The monomer–dimer gas on the dual bow-tie lattice with two types of bond

The infinite dual bow-tie lattice has sites A, B and C in each cell (r₁,r₂). With a bare letter meaning cell 0, the bonds of type 1 are the translates of A–B, A–B(1,0) and A–C(0,−1); those of type 2 are the translates of B–C and B–C(−1,0). Dimers cover bonds, no two sharing a site, with activity 2z on type 1 and z on type 2, where z = 1. Bound the pressure p = lim (ln Z)/N per site.

Bounds are rounded outwards (lower ones down, upper ones up). Gaps and percentages come from the printed numbers.

By Heilmann–Lieb the matching polynomial's roots are real, with squares x ≤ 4×5 = 20, as a path continues along bonds of total weight at most 5. So p is the mean of g(x) = ½ ln(1 + x), whose derivatives alternate in sign. By Godsil, ⟨xᵏ⟩ counts closed walks of length 2k on the tree of self-avoiding paths, each outward step weighted by its activity over z.

From A, the paths of 1, 2, … steps weigh 6, 20, 76, 268, 956, and the closed walks of 2, 4, … steps 6, 6² + 2×2×4 + 2×2 = 56, 6³ + 2×6×20 + 2×2×4² + 2×2² + 76 = 604, then 7000 and 84676.
From B, the paths of 1, 2, … steps weigh 6, 22, 74, 278, 978, and the closed walks of 2, 4, … steps 6, 6² + 2×2×4 + 2×3 = 58, 6³ + 2×6×22 + 2×2×4² + 2×3² + 74 = 636, then 7430 and 90276.
From C, the paths of 1, 2, … steps weigh 4, 18, 70, 226, 830, and the closed walks of 2, 4, … steps 4, 4² + 2×4 + 2×5 = 34, 4³ + 2×4×18 + 2×4² + 2×5² + 70 = 360, then 4174 and 50744.
With one ring of 4 bonds per cell, of total weight 4, the mean first departs from that on the tree of all non-reversing paths at k = 4: 6212 − 8×4/3 = 18604/3.

For k = 0, 1, …, the moments mₖ = ⟨xᵏ⟩ begin 1, 16/3, 148/3, 1600/3, 18604/3, 75232, 2816008/3, 35848640/3. The means of (20 − x)xᵏ begin 44/3, 172/3, 1360/3, 13396/3, 146384/3, 1697912/3.

A Gauss, Radau or Lobatto rule replaces the spectrum by a few weighted nodes with the same moments up to order K, fixing none, one or both ends of x's range as nodes. The others are the roots of a polynomial that is orthogonal under the weight which vanishes at those ends. The rule integrates a Hermite interpolant of g, whose remainder has one sign, so rules with a node at 0 give lower bounds and the others upper bounds.
K = 1: Lobatto gives (11/15) g(0) + (4/15) g(20), so p ≥ 0.405.
   Gauss gives g(16/3), so p ≤ 0.923.
K = 2: Radau gives (47/111) g(0) + (64/111) g(37/4), so p ≥ 0.670.
   Radau gives (484/531) g(43/11) + (47/531) g(20) ≈ 0.725 + 0.135, so p ≤ 0.860.
K = 3: Lobatto gives 0.3708 g(0) + 0.5996 g(340/43) + (77/2600) g(20) ≈ 0 + 0.6556 + 0.0451, so p ≥ 0.700.
   Gauss, from the roots of 47x² − 608x + 924, gives 0.62048 g(1.7589) + 0.3795 g(11.18) ≈ 0.3148 + 0.4743, so p ≤ 0.790.
K = 4: Radau, from the roots of 77x² − 1268x + 4029, gives (355/1343) g(0) + 0.45987 g(4.3005) + 0.2758 g(12.17) ≈ 0 + 0.383 + 0.355, so p ≥ 0.738.
   Radau, from the roots of 1891x² − 22219x + 28407, gives 0.5717 g(1.460) + 0.41896 g(10.29) + 0.0093853 g(20) ≈ 0.2573 + 0.5078 + 0.0143, so p ≤ 0.780.
K = 5: Lobatto, from the roots of 28407x² − 434968x + 1226839, gives 0.2418 g(0) + 0.4423 g(3.728) + 0.31283 g(11.584) + 0.003022 g(20) ≈ 0 + 0.3436 + 0.3961 + 0.0046, so p ≥ 0.744.
   Gauss, from the roots of 1917x³ − 38744x² + 193133x − 141072, gives 0.4440 g(0.8785) + 0.3473 g(6.556) + 0.2087 g(12.78) ≈ 0.140 + 0.351 + 0.274, so p ≤ 0.765.
K = 6: Radau, from the roots of 176340x³ − 4204203x² + 28308992x − 46477211, gives 0.1905 g(0) + 0.3682 g(2.428) + 0.27845 g(8.2383) + 0.16283 g(13.175) ≈ 0 + 0.2268 + 0.3095 + 0.2159, so p ≥ 0.752.
   Radau, from the roots of 4449985x³ − 84696417x² + 386742738x − 248741429, gives 0.4154 g(0.7667) + 0.3434 g(5.891) + 0.2402 g(12.38) + 0.0009618 g(20) ≈ 0.1182 + 0.3314 + 0.3115 + 0.0015, so p ≤ 0.763.

Gaps are relative to the last row's midpoint, p ≈ 0.757, and some odd K are skipped.
K | p ≥ | p ≤ | gap/p
6 | 0.752 | 0.763 | 1.5%
7 | 0.7534 | 0.7589 | 0.73%
8 | 0.7554 | 0.7583 | 0.38%
10 | 0.75631 | 0.75714 | 0.11%
12 | 0.75657 | 0.75682 | 0.033%
14 | 0.756644 | 0.756719 | 0.0099%
These rules and 14 exact moments took 0.1 s. The Mayer series begins 8/3 − 37/3 + 800/9 − 4651/6 ≈ −695.9, with growing terms. Over a range of z, K = 8 gives:
z | p ≥ | p ≤
1/4 | 0.361779 | 0.361816
1/2 | 0.53946 | 0.53991
1 | 0.7554 | 0.7583
2 | 1.001 | 1.013
4 | 1.268 | 1.298
10 | 1.640 | 1.710

The covered share of the sites is ρ = ⟨zx/(1 + zx)⟩. Its derivatives in x alternate too, and the rules without the top node are Padé approximants. These are the first few.
ρ ≤ 16z/(3 + 16z) ≤ 0.8422
ρ ≥ 64z/(12 + 111z) ≥ 0.5203
ρ ≤ (752z + 2772z²)/(141 + 1824z + 2772z²) ≤ 0.7440
ρ ≥ (1232z + 8892z²)/(231 + 3804z + 12087z²) ≥ 0.6279
ρ ≤ (30672z + 336188z² + 423216z³)/(5751 + 116232z + 579399z² + 423216z³) ≤ 0.7026
K = 14 gives 0.67684 ≤ ρ ≤ 0.67742. The Bethe approximation, which ignores rings, gives p ≈ 0.75588, and that lies 0.10% of p below the lower bound.